Ground state of 6 particles with the Yukawa repulsion exp(−2r)/r on a sphere under gravity

6 identical classical particles lie on the sphere ρ² + z² = 1, each with the energy U = (1 + z) (ρ is the distance from the z axis). Each of the 15 pairs adds v = exp(−2r)/r, with r the straight-line distance. Enclose the lowest energy E₀ over all configurations.

Bounds, including the cost of any other n, are rounded outwards (lower ones down, upper ones up). Gaps come from the printed bounds.

The tangent in r² at r = 1.55 gives v ≥ 0.088645 − 0.0248r² (rounded outwards). All points lie in a ball of squared radius 1, so Σ_pairs r² ≤ 36, while U ≥ 0, and E₀ ≥ 0.43.

The best of 600 numerical descents (point group C5v), with its particles grouped by place on the meridian, and with distances and energies from the unrounded positions:
particles | ρ | z | azimuths φ (°) | nearest r | ΣU | Σv within
5 | 0.825 | −0.564 | 0 72 144 216 288 | 0.933 | 2.17798 | 0.87755
1 | 0 | −1 | – | 0.933 | 0 | 0
Pairs between rows add 0.82831. The total, verified and rounded up, gives E₀ ≤ 3.8839.

Let K(x, x′) = Σ_m K_m(s, s′) cos m(φ − φ′), s being the place on the meridian. If each K_m is a positive semidefinite form in a few functions of s, then Σ_ij K, with i = j included, is a sum of squares. Subtracting it and sharing the one-body terms among the pairs gives E₀ ≥ 15 min [v − 2K(x, x′) + W(x) + W(x′)] with W = [U − K(x, x)]/5. With functions adapted to the trial configuration above, a semidefinite program picks K at sampled positions, and the minimum is then bounded rigorously on small cells that cover all positions. Its dual, the relaxed optimum, is a pair distribution that no configuration need have. The table gives its (uncertified) particle count and mean z in zones cut midway between the rows above. Gaps are relative to 6a|v′(a)| = 2.85, with a = 0.933 the median nearest distance.
functions for m = 0, 1, … | relaxed optimum | lower bound | gap | seconds
3 1 | 5.99 at −0.69, 0.01 at −0.97 | 3.277 | 21% | 6.9
4 2 1 | 5.71 at −0.65, 0.29 at −0.98 | 3.690 | 6.8% | 7.4
6 3 2 2 | 4.98 at −0.56, 1.02 at −1 | 3.8825 | 0.049% | 9.4

A harmonic costs nothing on a thin ring where its own sum vanishes. On the trial's largest row, the unrounded angles give Σ_ij cos m(φ − φ′) = 0 for m = 1 to 3. Most of the best kernel's gap of 0.0014 is lost in passing from sampled positions to whole cells.

The number n of particles with z > cos(27π/32) ≈ −0.882 is 5 in the trial and 4.98 in the best kernel's relaxed optimum. Once n is fixed, pairs with two, one or no particles there can have separate minima. For n = 5 a new kernel gives 10 × 0.2600719 + 5 × 0.2551924 ≥ 3.8766. One more kernel is made for n = 0 to 4 together and one for n = 6 (24 s in all), and each n takes the best bound from any kernel, the earlier ones included:
n | E, at least
0 to 2 | 3.9592
3 | 3.9388
4 | 3.9080
5 | 3.8825
6 | 3.9230
Every ground state thus has n = 5, and any other n costs at least 0.024 more. In all, 3.8825 ≤ E₀ ≤ 3.8839, a gap of 0.049% against the tangent's 121%.